Casimir inequalities for the spin-5/2 Heisenberg two-leg ladder

Each cell n ∈ ℤ has spins aₙ and bₙ of length 5/2 (ħ = 1), and

H = Σₙ [2 (aₙ·aₙ₊₁ + bₙ·bₙ₊₁) + aₙ·bₙ].

Bound the ground-state energy per cell, e, in exact rationals by adding angular momenta.

Bounds are rounded outwards (lower ones down, upper ones up), but a fraction's decimal after ≈ is rounded to the nearest. The gap and percentages come from the printed bounds.

Averaged over n, let x = ⟨aₙ·aₙ₊₁ + bₙ·bₙ₊₁⟩/2 and y = ⟨aₙ·bₙ⟩, so that e = 4x + y. A block here is two groups of spins, with one coupling inside each and one between them. The pairs in a group of total length A add up to [A(A + 1) − Σs(s + 1)]/2, and groups of lengths A ≥ B have a scalar product in [−B(A + 1), AB]. A block's lowest level, averaged over its images under the lattice's symmetries, is a linear inequality on the means, and a linear program combines these.

Single bonds give x ≥ −35/4 and y ≥ −35/4, so e ≥ −35 − 35/4 = −175/4 = −43.75.

Blocks of three spins:
- a₂·(a₁ + a₃) ≥ −5/2×(5 + 1), so x ≥ −15/2 (the last optimum had −35/4).
- a₁·(b₁ + a₂) ≥ −5/2×(5 + 1), so x + y ≥ −15 (was −35/2).
Then e = 3x + (x + y) ≥ −45/2 − 15 = −75/2 = −37.5. An optimal point is x = −15/2, y = −15/2.

Blocks of four spins:
- a₂·(a₁ + b₂ + a₃) ≥ −5/2×(15/2 + 1), so 2x + y ≥ −85/4 (was −45/2).
Then e = 2x + (2x + y) ≥ −15 − 85/4 = −145/4 = −36.25. An optimal point is x = −15/2, y = −25/4. Such blocks of five or six gain nothing in x and y alone.

All two-group blocks of up to six among seven consecutive spins (ordered a₁, b₁, a₂, …), with 7 unknowns, stay at −145/4.

From above, take products of blocks in which two groups at full length are coupled to their least total spin. The projection theorem gives the moments, and a bond between blocks has their product. Periods of 1, 2, 3 and 4 cells were searched.
- Single spins, repeated every two cells: point a₁, b₂ up and b₁, a₂ down. Then x = −25/4 and y = −25/4, so e ≤ −125/4 = −31.25.
- Pairs: nothing lower was found.
- Up to five spins, repeated every four cells: couple a₁ + b₂ + a₃ (spin 15/2) with a₂ to total spin 5, pointing up, so that, for example, ⟨a₁·a₂⟩ = −85/12, ⟨aᶻ₁⟩ = 85/36 and ⟨aᶻ₂⟩ = −25/12; likewise b₃ + a₄ + b₅ with b₄, pointing down. Then x = (−4×85/12 − 4×7225/1296)/8 = −16405/2592 and y = (−2×7225/1296 − 2×85/12)/4 = −16405/2592, so e ≤ −82025/2592 ≈ −31.6454.

Numerically, locally translation-invariant density matrices on 5 spins certify e ≥ −36.819 (3 s for the best cluster tried), and a matrix-product state of bond dimension 32 certifies e ≤ −34.403 (2 s). The gap between the rational bounds −145/4 and −82025/2592 is 4.60, about 13% of |e| ≈ 34.403.

The matrix-product state has x = −6.994 and y = −6.428 (uncertified). Its excess over −145/4, which includes its own error, is the sum of each inequality's slack times its multiplier:

inequality | slack | multiplier | product
x ≥ −15/2 | 0.506 | 2 | 1.012
2x + y ≥ −85/4 | 0.834 | 1 | 0.834

These products, from the rounded means, add up to 1.846.

With coupling J on the y bonds, e = 4x + Jy. The inequalities above give:

J | optimal x, y | e ≥
0 to 2 | −15/2, −25/4 | −30 − (25/4)J
2 to 8 | −25/4, −35/4 | −25 − (35/4)J